The best order of 7 unequal parallel dipoles in a linear harmonic trap

7 classical particles move on the x axis: 4 of kind A (moment q = 1, trap energy 0.5x² − 0.1x) and 3 of kind B (moment q = 3, trap energy 1.5x² − 1.5x). A pair at distance r adds qq′/r³. Find the order in the ground state, and enclose its energy E₀.

Bounds, including the cost of other orders, are rounded outwards (lower ones down, upper ones up), and the closest rival's energy down and its slack up. Percentages come from the printed bounds.

In a fixed order each pair energy is convex in x′ − x, so it lies above its tangent at trial positions, a constant force 3qq′/r⁴. The particles then decouple. With G the net force on one from the others and the linear term, minimizing kx²/2 − Gx, where k = q, gives E ≥ E_trial − Σ (kx − G)²/(2k) for that whole order. Take AAABBBA at −3.35, −2.36, −1.47, −0.38, 0.93, 2.29, 3.58. For each later particle, a row gives the distance, the pair energy and the force on that particle.
A₁ | 0.99, 1.0306, 3.123 | 1.88, 0.1505, 0.24 | 2.97, 0.1145, 0.116 | 4.28, 0.0383, 0.027 | 5.64, 0.0167, 0.009 | 6.93, 0.003, 0.001
A₂ | 0.89, 1.4185, 4.781 | 1.98, 0.3865, 0.586 | 3.29, 0.0842, 0.077 | 4.65, 0.0298, 0.019 | 5.94, 0.0048, 0.002
A₃ | 1.09, 2.3166, 6.376 | 2.4, 0.217, 0.271 | 3.76, 0.0564, 0.045 | 5.05, 0.0078, 0.005
B₄ | 1.31, 4.0034, 9.168 | 2.67, 0.4728, 0.531 | 3.96, 0.0483, 0.037
B₅ | 1.36, 3.5779, 7.892 | 2.65, 0.1612, 0.182
B₆ | 1.29, 1.3975, 3.25
particle | G | kx | slack
A₁ | −3.416 | −3.35 | 0.0022
A₂ | −2.242 | −2.36 | 0.0070
A₃ | −1.576 | −1.47 | 0.0056
B₄ | −1.158 | −1.14 | 5.4×10⁻⁵
B₅ | 2.969 | 2.79 | 0.0053
B₆ | 6.746 | 6.87 | 0.0026
A₇ | 3.577 | 3.58 | 4.5×10⁻⁶
The rows' pair energies sum to 1.3536 + 1.9238 + 2.5978 + 4.5245 + 3.7391 + 1.3975, and the trap adds 21.3648. The minimum for AAABBBA is therefore in [36.878, 36.902].

trial for AAABBBA | lower | upper | gap/E₀
equal spacing 1.2 from −3.7, matched to the equilibrium | 19 | 39 | 54%
equilibrium rounded to 0.1 | 36.35 | 36.94 | 1.6%
equilibrium rounded to 0.01 | 36.878 | 36.902 | 0.065%
equilibrium rounded to 0.001 | 36.90023 | 36.90051 | 0.00076%

The closest rival, AAAABBB, taken at −3.55, −2.57, −1.7, −0.88, 0.16, 1.47, 2.9, has the unbalanced forces 0.015, 0.112, −0.204, 0.01, 0.028, 0.233, −0.185, so it can't go below its energy less its slack, 37.586 − 0.043 = 37.543. Certifying all 35 orders at their equilibria, in interval arithmetic, took 0.05 s. The table has the lowest 14 and the highest two.
rank | order | spacings | E, at least
1 | AAABBBA | 0.99, 0.89, 1.09, 1.31, 1.36, 1.29 | 36.90050
2 | AAAABBB | 0.98, 0.87, 0.82, 1.04, 1.31, 1.42 | 37.585
3 | AABBBAA | 1.02, 1.18, 1.32, 1.31, 1.13, 0.99 | 38.01
4 | AABABBA | 1.01, 1.16, 1.02, 1.02, 1.34, 1.29 | 38.25
5 | AAABBAB | 0.99, 0.88, 1.09, 1.30, 1.05, 1.10 | 38.28
6 | AAABABB | 0.99, 0.88, 1.08, 1.01, 1.02, 1.41 | 38.35
7 | AABBABA | 1.02, 1.17, 1.31, 1.02, 1.05, 1.28 | 38.65
8 | AABABAB | 1.01, 1.16, 1.02, 1.01, 1.04, 1.10 | 39.69
9 | ABABBAA | 1.33, 1.04, 1.03, 1.30, 1.12, 0.98 | 40.05
10 | AABAABB | 1.00, 1.15, 1.00, 0.77, 1.00, 1.40 | 40.14
11 | AABBAAB | 1.01, 1.17, 1.30, 1.00, 0.79, 1.08 | 40.45
12 | ABAABBA | 1.32, 1.02, 0.78, 1.00, 1.34, 1.28 | 40.72
13 | ABABABA | 1.33, 1.04, 1.02, 1.01, 1.05, 1.27 | 40.73
14 | ABBABAA | 1.34, 1.34, 1.00, 1.02, 1.11, 0.98 | 40.89
34 | BABAAAB | 1.06, 1.03, 0.96, 0.75, 0.77, 1.06 | 46.94
35 | BBAAAAB | 1.36, 0.96, 0.74, 0.74, 0.77, 1.05 | 48.84
The first equilibrium's energy is at most 36.90051. So 36.90050 ≤ E₀ ≤ 36.90051, and the ground state is AAABBBA. Any other order costs at least 0.68 more, about 1.8% of E₀.